A sum of squares for free fermions on a square with a triangular roof

The c are fermion operators, and n = c†c. There are N particles. Enclose the lowest eigenvalue E₀ of
  (a) H = −2n₃ − 2n₄ − n₅ − (c†₁c₂ + c†₁c₄ + c†₁c₅ + c†₂c₃ + c†₂c₅ + c†₃c₄ + h.c.); N = 2
  (b) H = 2n₁ + 2n₂ − (c†₁c₂ + c†₁c₄ + c†₁c₅ + c†₂c₃ + c†₂c₅ + c†₃c₄ + h.c.); N = 2

Bounds are rounded outwards (lower ones down, upper ones up). Unless stated otherwise, percentages come from the rounded numbers as printed.

(a) The aim is to write the energy as a constant plus squares A†A, whose means cannot be negative. H is unchanged by complex conjugation and the site permutation (1 2)(3 4). Average the ground state over the group that these generate, and write ≃ between operators that then have equal means. Then H ≃ −4n₃ − n₅ − 2c†₁c₂ − 4c†₁c₄ − 4c†₁c₅ − 2c†₃c₄. Take
  A₁ = 5c₁ − 5c₂ + 3c₃ − 3c₄
    A₁†A₁ = 25n₁ + 25n₂ + 9n₃ + 9n₄ − (25c†₁c₂ − 15c†₁c₃ + 15c†₁c₄ + 15c†₂c₃ − 15c†₂c₄ + 9c†₃c₄ + h.c.) ≃ 50n₁ + 18n₃ − 50c†₁c₂ + 60c†₁c₃ − 60c†₁c₄ − 18c†₃c₄
  A₂ = 6c₁ − c₃ − c₄ − 4c₅
    A₂†A₂ = 36n₁ + n₃ + n₄ + 16n₅ − (6c†₁c₃ + 6c†₁c₄ + 24c†₁c₅ − c†₃c₄ − 4c†₃c₅ − 4c†₄c₅ + h.c.) ≃ 36n₁ + 2n₃ + 16n₅ − 12c†₁c₃ − 12c†₁c₄ − 48c†₁c₅ + 2c†₃c₄ + 16c†₃c₅
  A₃ = 5c†₁ + 4c†₂ + 8c†₃ + 8c†₄ + 4c†₅
    A₃†A₃ = 185 − 25n₁ − 16n₂ − 64n₃ − 64n₄ − 16n₅ − (20c†₁c₂ + 40c†₁c₃ + 40c†₁c₄ + 20c†₁c₅ + 32c†₂c₃ + 32c†₂c₄ + 16c†₂c₅ + 64c†₃c₄ + 32c†₃c₅ + 32c†₄c₅ + h.c.) ≃ 185 − 41n₁ − 128n₃ − 16n₅ − 40c†₁c₂ − 144c†₁c₃ − 144c†₁c₄ − 72c†₁c₅ − 128c†₃c₄ − 128c†₃c₅
  (Σn − 2) ≃ −2 + 2n₁ + 2n₃ + n₅, whose mean is 0
Let W = 4A₁†A₁ + 8A₂†A₂ + A₃†A₃ − 223(Σn − 2), and compare it with the energy term by term:
operator | coefficient in W | in 120H
c†₁c₂ | 4·(−50) − 40 = −240 | −240
c†₁c₄ | 4·(−60) + 8·(−12) − 144 = −480 | −480
c†₁c₅ | 8·(−48) − 72 = −456 | −480
c†₃c₄ | 4·(−18) + 8·2 − 128 = −184 | −240
n₃ | 4·18 + 8·2 − 128 − 223·2 = −486 | −480
n₅ | 8·16 − 16 − 223 = −111 | −120
n₁ | 4·50 + 8·36 − 41 − 223·2 = 1 | 0
c†₁c₃ | 4·60 + 8·(−12) − 144 = 0 | 0
c†₃c₅ | 8·16 − 128 = 0 | 0
1 | 185 − 223·(−2) = 631 | 0
So 120H ≃ W − 631 − n₁ + 6n₃ − 9n₅ − 24c†₁c₅ − 56c†₃c₄. As ⟨W⟩ ≥ 0 and products of n's have means in [0, 1] and the other terms in [−½, ½], E₀ ≥ (−631 − 1 − 9 − 12 − 28)/120 = −5.675.

For an upper bound, take the state (unnormalized; a ket lists its sites' occupations, and its own creation operators stand in the order of those sites):
  2|10100⟩ + 2|10010⟩ − |10001⟩ + 2|01100⟩ + 2|01010⟩ − |01001⟩ − 3|00101⟩ − 3|00011⟩ on sites 1, 2, 3, 4 and 5, with ⟨c†₁c₂⟩ = 1/4, ⟨c†₁c₄⟩ = ⟨c†₂c₃⟩ = 1/12, ⟨c†₁c₅⟩ = ⟨c†₂c₅⟩ = 1/3, ⟨c†₃c₄⟩ = ⟨n₃⟩ = ⟨n₄⟩ = 17/36, ⟨n₅⟩ = 5/9
This gives −2·(1/4) − 4·(1/12) − 4·(1/3) − 2·(17/36) = −28/9 from the hopping and −4·(17/36) − 5/9 = −22/9 from the site terms. So ⟨H⟩ = −50/9 ≤ −5.5555.

Hence −5.675 ≤ E₀ ≤ −5.5555, a gap of 3.8% of the energy that the trial state gains by hopping (3.111). Numerically (uncertified) E₀ ≈ −5.5616, so the lower bound has 95% of the slack. Of the unrounded lower bound's slack in the ground state, in shares rounded to add up, the squares in turn hold 0%, 3%, 4%, and the leftover terms 93%.

(b) Average as before. Then H ≃ 4n₁ − 2c†₁c₂ − 4c†₁c₄ − 4c†₁c₅ − 2c†₃c₄. Take
  A₁ = 10c₁ − 2c₂ + c₃ − 4c₄ − 4c₅
    A₁†A₁ = 100n₁ + 4n₂ + n₃ + 16n₄ + 16n₅ − (20c†₁c₂ − 10c†₁c₃ + 40c†₁c₄ + 40c†₁c₅ + 2c†₂c₃ − 8c†₂c₄ − 8c†₂c₅ + 4c†₃c₄ + 4c†₃c₅ − 16c†₄c₅ + h.c.) ≃ 104n₁ + 17n₃ + 16n₅ − 40c†₁c₂ + 36c†₁c₃ − 84c†₁c₄ − 64c†₁c₅ − 8c†₃c₄ + 24c†₃c₅
  A₂ = c†₁ + c†₂ + 3c†₃ + 3c†₄
    A₂†A₂ = 20 − n₁ − n₂ − 9n₃ − 9n₄ − (c†₁c₂ + 3c†₁c₃ + 3c†₁c₄ + 3c†₂c₃ + 3c†₂c₄ + 9c†₃c₄ + h.c.) ≃ 20 − 2n₁ − 18n₃ − 2c†₁c₂ − 12c†₁c₃ − 12c†₁c₄ − 18c†₃c₄
  A₃ = 5c†₁ + 4c†₂ + 2c†₃ + 2c†₄ + 9c†₅
    A₃†A₃ = 130 − 25n₁ − 16n₂ − 4n₃ − 4n₄ − 81n₅ − (20c†₁c₂ + 10c†₁c₃ + 10c†₁c₄ + 45c†₁c₅ + 8c†₂c₃ + 8c†₂c₄ + 36c†₂c₅ + 4c†₃c₄ + 18c†₃c₅ + 18c†₄c₅ + h.c.) ≃ 130 − 41n₁ − 8n₃ − 81n₅ − 40c†₁c₂ − 36c†₁c₃ − 36c†₁c₄ − 162c†₁c₅ − 8c†₃c₄ − 72c†₃c₅
  (Σn − 2) ≃ −2 + 2n₁ + 2n₃ + n₅, whose mean is 0
Let W = 3A₁†A₁ + 6A₂†A₂ + A₃†A₃ + 33(Σn − 2):
operator | in W | in 90H
c†₁c₂ | 3·(−40) + 6·(−2) − 40 = −172 | −180
c†₁c₄ | 3·(−84) + 6·(−12) − 36 = −360 | −360
c†₁c₅ | 3·(−64) − 162 = −354 | −360
c†₃c₄ | 3·(−8) + 6·(−18) − 8 = −140 | −180
n₁ | 3·104 + 6·(−2) − 41 + 33·2 = 325 | 360
c†₁c₃ | 3·36 + 6·(−12) − 36 = 0 | 0
n₃ | 3·17 + 6·(−18) − 8 + 33·2 = 1 | 0
c†₃c₅ | 3·24 − 72 = 0 | 0
n₅ | 3·16 − 81 + 33 = 0 | 0
1 | 6·20 + 130 + 33·(−2) = 184 | 0
So 90H ≃ W − 184 + 35n₁ − n₃ − 8c†₁c₂ − 6c†₁c₅ − 40c†₃c₄. Thus E₀ ≥ (−184 − 1 − 4 − 3 − 20)/90 = −106/45 ≥ −2.3556.

For an upper bound, take the state:
  2|10100⟩ + 2|10010⟩ − |10001⟩ + 2|01100⟩ + 2|01010⟩ − |01001⟩ − 4|00101⟩ − 4|00011⟩ on sites 1, 2, 3, 4 and 5, with ⟨c†₁c₂⟩ = ⟨n₁⟩ = ⟨n₂⟩ = 9/50, ⟨c†₁c₄⟩ = ⟨c†₂c₃⟩ = 2/25, ⟨c†₁c₅⟩ = ⟨c†₂c₅⟩ = 8/25, ⟨c†₃c₄⟩ = 12/25
This gives −2·(9/50) − 4·(2/25) − 4·(8/25) − 2·(12/25) = −73/25 from the hopping and 4·(9/50) = 18/25 from the site terms. So ⟨H⟩ = −11/5 = −2.2.

Hence −2.3556 ≤ E₀ ≤ −2.2, a gap of 5.3% of the energy that the trial state gains by hopping (2.92). Numerically E₀ ≈ −2.2143, so the lower bound has 91% of the slack. The squares hold 5%, under 1%, 4%, and the leftover terms 91%.